A Landau-level droplet of six spin-polarized fermions at L = 39 with Gaussian repulsion: bounds from smaller clusters

Six spin-polarized fermions in the plane are restricted to one Landau level, with orbitals of angular momentum 0, 1, 2, … and total angular momentum L = 39, which leaves 532 states. A pair of relative angular momentum m (odd) has the energy V_m = (3/4)^m, as for a Gaussian potential in the lowest level. Bound the least interaction energy E.

Bounds are rounded outwards (lower ones down, upper ones up), the certificate's constant down, and the first term of each S(x) up. Gaps come from the printed numbers.

The energy is Σ V_m n_m, where n_m ≥ 0 is the mean number of pairs with that m, so conditions on the n_m bound it from below. The m of the 15 pairs sum to 6/2 times the part of L that isn't in the centre of mass, so Σ m n_m ≤ 6·39/2 = 117, a mean m ≤ 39/5. The optimum, on the convex hull of V_m, is n₇ = 9 and n₉ = 6, with V₇ ≈ 0.1335 and V₉ ≈ 0.07508, so E ≥ 9·0.1335 + 6·0.07508 → 1.65.

The guiding-centre structure factor at wave number √x is a mean square. Averaged over directions, that says S(x) = 3 exp(x/2) + Σ n_m L_m(x) ≥ 0, with Laguerre's L_m. With the first term rounded up, that optimum has S(0.4) ≈ 3.67 + 9·(−0.458) + 6·(−0.492) ≈ −3.4. Imposing it at 19 points up to x = 5 gives 2.88, at n₃ ≈ 3.23, n₅ ≈ 5.85, n₁₃ ≈ 5.40 and n₁₅ ≈ 0.526 (rounded afterwards). The rounded certificate is V_m ≥ 0.5378 − 0.0321 m + 0.203 L_m(0.4) + 0.178 L_m(0.5) for m = 1, 3, …, 39, so E ≥ 15·0.5378 − 0.0321·117 − 0.203·3.67 − 0.178·3.86 ≥ 2.87. The unrounded certificate, which isn't printed, proves the stronger 2.88.

Clusters give another bound. Let e_k(M) be the least energy of k particles with angular momentum M. Any k of the six have the same energy per pair as the whole, and a mean internal M ≤ 39(k − 1)/5, so the lower convex hull of e_k over all M ≤ 39 bounds that energy. Only M near the mean are listed, but the hull also takes in the others, bounded by diagonalization or by the hull for k − 1.
k = 3, mean M ≤ 78/5: for M = 11 to 20, e₃ ≥ 0.8222, 0.6023, 0.6023, 0.578, 0.4027, 0.4027, 0.4027, 0.2693, 0.2693, 0.2693. The hull rests on M = 15 and 18, so E ≥ (15/3)·[(4/5)·0.4027 + (1/5)·0.2693] ≥ 1.88.
k = 4, mean M ≤ 117/5: for M = 19 to 28, e₄ ≥ 1.4251, 1.3632, 1.2628, 1.0632, 1.0632, 1.028, 0.9738, 0.7973, 0.7973, 0.7803. The hull rests on M = 22 and 26, so E ≥ (15/6)·[(13/20)·1.0632 + (7/20)·0.7973] ≥ 2.42.
k = 5, mean M ≤ 156/5: for M = 27 to 36, e₅ ≥ 2.4169, 2.3006, 2.2205, 2.0053, 2.0053, 1.9509, 1.8495, 1.7487, 1.6081, 1.6081. The hull rests on M = 30 and 35, so E ≥ (15/10)·[(19/25)·2.0053 + (6/25)·1.6081] ≥ 2.86.

From above, the best single configuration, in the orbitals 4, 5, 6, 7, 8, 9, has n₁, n₃, …, n₁₅ ≈ 2.26, 1.99, 1.68, 1.68, 2.12, 2.20, 1.75, 0.96 and, from all its unrounded n_m, E ≤ 3.47. Diagonalization gives 0.83, 3.90, 1.84, 1.61, 1.89, 1.80, 1.36, 0.88 and E ≤ 3.19.
bound | largest matrix | E ≥ | gap/3.19 | time
pairs | 1 | 1.65 | 48% | –
pairs and S(x) | 1 | 2.88 | 9.7% | 10 ms
k = 3 | 33 | 1.88 | 41% | 10 ms
k = 4 | 249 | 2.42 | 24% | 80 ms
k = 5 | 603 | 2.86 | 10% | 0.3 s

For L = 36 to 41, the best of these methods, rerun at each L, put E in [3.21, 3.55], [3.09, 3.45], [2.99, 3.39], [2.88, 3.19], [2.78, 3.09], [2.69, 3.04].